Anticommuting sets for the transverse-field Ising model on a graph of six sites and seven bonds

Each site has a spin ½ with Pauli matrices X, Y, Z, and a string is a product of these. Enclose the lowest eigenvalue E₀ of
  (a) H = −3Z₁Z₂ − 3Z₂Z₃ − 3Z₂Z₄ − 3Z₂Z₅ − 3Z₃Z₅ − 3Z₄Z₅ − 3Z₅Z₆ − 5X₁ − 5X₂ − 5X₃ − 5X₄ − 5X₅ − 5X₆
  (b) H = −2Z₁Z₂ − 2Z₂Z₃ − 2Z₂Z₄ + Z₂Z₅ − 2Z₃Z₅ − 2Z₄Z₅ − 2Z₅Z₆ − X₁ − X₂ − X₃ − X₄ − X₅ − X₆

Bounds are rounded outwards (lower ones down, upper ones up). Percentages come from the rounded numbers as printed.

(a) Giving each term its own lowest eigenvalue, E₀ ≥ −51. These terms anticommute:
  Z₁Z₂ with X₁, X₂
  Z₂Z₃ with X₂, X₃
  Z₂Z₄ with X₂, X₄
  Z₂Z₅ with X₂, X₅
  Z₃Z₅ with X₃, X₅
  Z₄Z₅ with X₄, X₅
  Z₅Z₆ with X₅, X₆
A sum Σ aP of mutually anticommuting strings squares to Σ a², so it is at least −√(Σ a²). Splitting the terms into such groups,
  −5X₁ − 3Z₁Z₂ ≥ −√(25 + 9) = −√34
  −5X₂ − 3Z₂Z₃ ≥ −√(25 + 9) = −√34
  −5X₃ − 3Z₃Z₅ ≥ −√(25 + 9) = −√34
  −5X₄ − 3Z₂Z₄ ≥ −√(25 + 9) = −√34
  −5X₅ − 3Z₂Z₅ ≥ −√(25 + 9) = −√34
  −5X₆ − 3Z₅Z₆ ≥ −√(25 + 9) = −√34
  −3Z₄Z₅ ≥ −3
and E₀ ≥ −3 − 6√34 ≥ −37.9858.

Putting a = ⟨P⟩ gives Σ⟨P⟩² ≤ 1 on any such set. These inequalities can be added with weights, even where the sets overlap. The weighted sets
  5 × {Z₁Z₂, X₁}
  3 × {Z₂Z₃, X₂}
  1 × {Z₂Z₃, X₃}
  2 × {Z₂Z₄, X₂}
  2 × {Z₂Z₄, X₄}
  4 × {Z₂Z₅, X₅}
  4 × {Z₃Z₅, X₃}
  3 × {Z₄Z₅, X₄}
  1 × {Z₄Z₅, X₅}
  5 × {Z₅Z₆, X₆}
add up to 5⟨Z₁Z₂⟩² + 4⟨Z₂Z₃⟩² + 4⟨Z₂Z₄⟩² + 4⟨Z₂Z₅⟩² + 4⟨Z₃Z₅⟩² + 4⟨Z₄Z₅⟩² + 5⟨Z₅Z₆⟩² + 5⟨X₁⟩² + 5⟨X₂⟩² + 5⟨X₃⟩² + 5⟨X₄⟩² + 5⟨X₅⟩² + 5⟨X₆⟩² ≤ 30. By Cauchy–Schwarz, with each squared coupling divided by its coefficient in that sum,
  ⟨H⟩² ≤ 30·(9/5 + 9/4 + 9/4 + 9/4 + 9/4 + 9/4 + 9/5 + 25/5 + 25/5 + 25/5 + 25/5 + 25/5 + 25/5) = 2691/2,
so E₀ ≥ −3√598/2 ≥ −36.6811.

For an upper bound, take these blocks side by side (unnormalized, with Z = 1 on ↑):
  3|↑⟩ + 2|↓⟩ on site 1, with ⟨X₁⟩ = 12/13, ⟨Z₁⟩ = 5/13
  7|↑↑⟩ + 3|↑↓⟩ + 2|↓↑⟩ + |↓↓⟩ on sites 2 and 3, with ⟨X₂⟩ = 34/63, ⟨Z₂⟩ = 53/63, ⟨X₃⟩ = 46/63, ⟨Z₃⟩ = 43/63, ⟨Z₂Z₃⟩ = 37/63
  5|↑⟩ + 2|↓⟩ on site 4, with ⟨X₄⟩ = 20/29, ⟨Z₄⟩ = 21/29
  5|↑↑⟩ + 3|↑↓⟩ + |↓↑⟩ + |↓↓⟩ on sites 5 and 6, with ⟨X₅⟩ = ⟨Z₅Z₆⟩ = 4/9, ⟨Z₅⟩ = ⟨X₆⟩ = 8/9
A term's mean is the product of its parts' means in the blocks. This gives ⟨H⟩ = −3·(5/13)·(53/63) − 3·(37/63) − 3·(53/63)·(21/29) − 3·(53/63)·(8/9) − 3·(43/63)·(8/9) − 3·(21/29)·(8/9) − 3·(4/9) − 5·(12/13) − 5·(34/63) − 5·(46/63) − 5·(20/29) − 5·(4/9) − 5·(8/9) ≤ −32.9675.

Hence −36.6811 ≤ E₀ ≤ −32.9675, a gap of 11% of the trial energy's depth below the spectrum's mean (at 0). Numerically (uncertified) E₀ ≈ −34.3523, so the lower bound has 63% of the slack. In the numerical ground state the sets have Σ⟨P⟩² ≈ 0.99, 0.75, 0.91, 0.75, 0.91, 0.82, 0.91, 0.91, 0.75, 0.99. Equality in the bound would need, among other things, ⟨X₂⟩ ≈ 0.82, ⟨X₅⟩ ≈ 0.82 and ⟨Z₁Z₂⟩ ≈ 0.49, where that state has 0.70, 0.70 and 0.36.

(b) Term by term, E₀ ≥ −19. Grouping the terms,
  −X₁ − 2Z₁Z₂ ≥ −√(1 + 4) = −√5
  −X₂ − 2Z₂Z₃ ≥ −√(1 + 4) = −√5
  −X₃ − 2Z₃Z₅ ≥ −√(1 + 4) = −√5
  −X₄ − 2Z₂Z₄ ≥ −√(1 + 4) = −√5
  −X₅ − 2Z₄Z₅ ≥ −√(1 + 4) = −√5
  −X₆ − 2Z₅Z₆ ≥ −√(1 + 4) = −√5
  Z₂Z₅ ≥ −1
and E₀ ≥ −1 − 6√5 ≥ −14.4165.

The weighted sets
  5 × {Z₁Z₂, X₁}
  4 × {Z₂Z₃, X₂}
  1 × {Z₂Z₃, X₃}
  1 × {Z₂Z₄, X₂}
  4 × {Z₂Z₄, X₄}
  2 × {Z₂Z₅, X₅}
  5 × {Z₃Z₅, X₃}
  2 × {Z₄Z₅, X₄}
  3 × {Z₄Z₅, X₅}
  5 × {Z₅Z₆, X₆}
add up to 5⟨Z₁Z₂⟩² + 5⟨Z₂Z₃⟩² + 5⟨Z₂Z₄⟩² + 2⟨Z₂Z₅⟩² + 5⟨Z₃Z₅⟩² + 5⟨Z₄Z₅⟩² + 5⟨Z₅Z₆⟩² + 5⟨X₁⟩² + 5⟨X₂⟩² + 6⟨X₃⟩² + 6⟨X₄⟩² + 5⟨X₅⟩² + 5⟨X₆⟩² ≤ 32. By Cauchy–Schwarz,
  ⟨H⟩² ≤ 32·(4/5 + 4/5 + 4/5 + 1/2 + 4/5 + 4/5 + 4/5 + 1/5 + 1/5 + 1/6 + 1/6 + 1/5 + 1/5) = 3088/15,
so E₀ ≥ −14.3481.

For an upper bound, take these blocks side by side:
  2|↑↓⟩ + |↓↑⟩ + 7|↓↓⟩ on sites 1 and 2, with ⟨X₁⟩ = 14/27, ⟨X₂⟩ = 7/27, ⟨Z₂⟩ = −26/27, ⟨Z₁Z₂⟩ = 22/27
  |↑⟩ + 7|↓⟩ on site 3, with ⟨X₃⟩ = 7/25, ⟨Z₃⟩ = −24/25
  |↑↓⟩ + |↓↑⟩ + 7|↓↓⟩ on sites 4 and 5, with ⟨X₄⟩ = ⟨X₅⟩ = 14/51, ⟨Z₄⟩ = ⟨Z₅⟩ = −49/51, ⟨Z₄Z₅⟩ = 47/51
  |↑⟩ + 4|↓⟩ on site 6, with ⟨X₆⟩ = 8/17, ⟨Z₆⟩ = −15/17
This gives ⟨H⟩ = −2·(22/27) − 2·(−26/27)·(−24/25) − 2·(−26/27)·(−49/51) + (−26/27)·(−49/51) − 2·(−24/25)·(−49/51) − 2·(47/51) − 2·(−49/51)·(−15/17) − 14/27 − 7/27 − 7/25 − 14/51 − 14/51 − 8/17 ≤ −11.8644.

Hence −14.3481 ≤ E₀ ≤ −11.8644, a gap of 21% of the trial energy's depth below the spectrum's mean (at 0). Numerically E₀ ≈ −11.9607, so the lower bound has 96% of the slack. In the ground state the sets have Σ⟨P⟩² ≈ 0.97, 0.93, 0.95, 0.93, 0.95, 0.93, 0.95, 0.95, 0.93, 0.97. Equality in the bound would need, among other things, ⟨Z₂Z₅⟩ ≈ −1.12, ⟨X₂⟩ ≈ 0.45 and ⟨X₅⟩ ≈ 0.45, where that state has 0.93, 0.24 and 0.24.